Temple and Schur bounds for Cu₄ as a centred triangle

All 4 sites are Cu²⁺ (s = 1/2). H = Σ J Sᵢ·Sⱼ over 6 bonds (model values, cm⁻¹):
J = 130 on 1–2
J = 100 on 1–3
J = 60 on 1–4
J = 30 on 2–3
J = −11 on 3–4
J = −10 on 2–4
Bound E(S), the lowest energy of total spin S, and find the ground state's spin.

Bounds are rounded outwards (lower ones down, upper ones up), and the squared elements w and the terms of Schur's sum are rounded up. Errors and differences come from the printed numbers.

With S(…) summing spins, H is H₀ = 30 S₂·S₃ − 11 S(2,3)·S₄ + 100 S₁·S(2,3,4) plus V = 30 S₁·S₂ − 40 S₁·S₄ + S₂·S₄. If S(2,3) and S(2,3,4) have spins a and b, H₀ has Kambe's levels ε = 20.5 a(a+1) − 55.5 b(b+1) + 50 S(S+1) − 55.875. Piece by piece,
  S₂·S(1,4) ≥ −(1/2)×(1 + 1) = −1
  29 S₁·S₂ ≥ −29×(1/2)×(1/2 + 1) = −21.75
  −40 S₁·S₄ ≥ −40×(1/2)×(1/2) = −10
Pairs in several pieces get their full J: 29 + 1 = 30 on 1–2. So V ≥ −1 − 21.75 − 10 = −32.75.

By Weyl, a sector's nth level is at least its nth ε − 32.75; ρ is this bound for n = 2. Its first Kambe state has ⟨H⟩ = η ≥ E, where each bond of V adds J × projection factors × the dot product of the groups it joins. V's squared elements w to other states follow from 6j symbols, and only nonzero ones are listed. Temple gives E ≥ η − Σw/(ρ − η) if η < ρ. The Schur complement gives E ≥ L if L < ρ and Σ w/(ε − 32.75 − L) ≤ η − L.

S = 1, 3 multiplets: (a, b) = (1, 3/2) at ε = −123, (0, 1/2) at 2.5, (1, 1/2) at 43.5.
  η = −123 + 30×(1/3)×(−5/4) − 40×(1/3)×(−5/4) + 1×(1/2)×(1/2) = −1423/12, between −118.584 and −118.583, and ρ = −30.25.
  To (0, 1/2) at 2.5: w = 30²×1/6 = 150
  To (1, 1/2) at 43.5: w = (30 + 2×40)²×1/18 < 672.3
  Temple: E ≥ −118.584 − 822.3/88.333 ≥ −127.90.
  Schur: L = −125.12 works, as 150/94.87 + 672.3/135.87 ≤ 1.582 + 4.949 = 6.531 ≤ 6.536.

S = 0, 2 multiplets: (a, b) = (0, 1/2) at ε = −97.5, (1, 1/2) at −56.5.
  η = −97.5 + 0 − 40×(−3/4) + 0 = −67.5, and ρ = −89.25.
  To (1, 1/2) at −56.5: w = (30 − 1)²×3/16 < 157.7
  Temple fails, as η ≥ ρ.
  Schur: L = −94.99 works, as 157.7/5.74 ≤ 27.474 ≤ 27.49.

Diagonalization certifies −123.864 ≤ E(1) ≤ −123.863. Errors from that upper end, relative to η − E ≈ −118.583 + 123.863 = 5.28, with Schur and Ritz keeping the lowest Kambe states exactly:
  Weyl: ≥ −155.75 (604%)
  Temple: ≥ −127.90 (76%)
  1 state: ≥ −125.12 (24%), ≤ −118.583 (100%)
  2 states: ≥ −125.02 (22%), ≤ −119.91 (75%)
With the true second level, about −6.2, in place of ρ, Temple's formula would give −118.583 − 822.3/112.383 ≈ −125.90, an error of 39%.

For other spins Weyl gives E(2) ≥ 44.25 from (1, 3/2). So S = 1 is lowest, by between −94.99 + 123.863 = 28.873 and −67.5 + 123.864 = 56.364 cm⁻¹.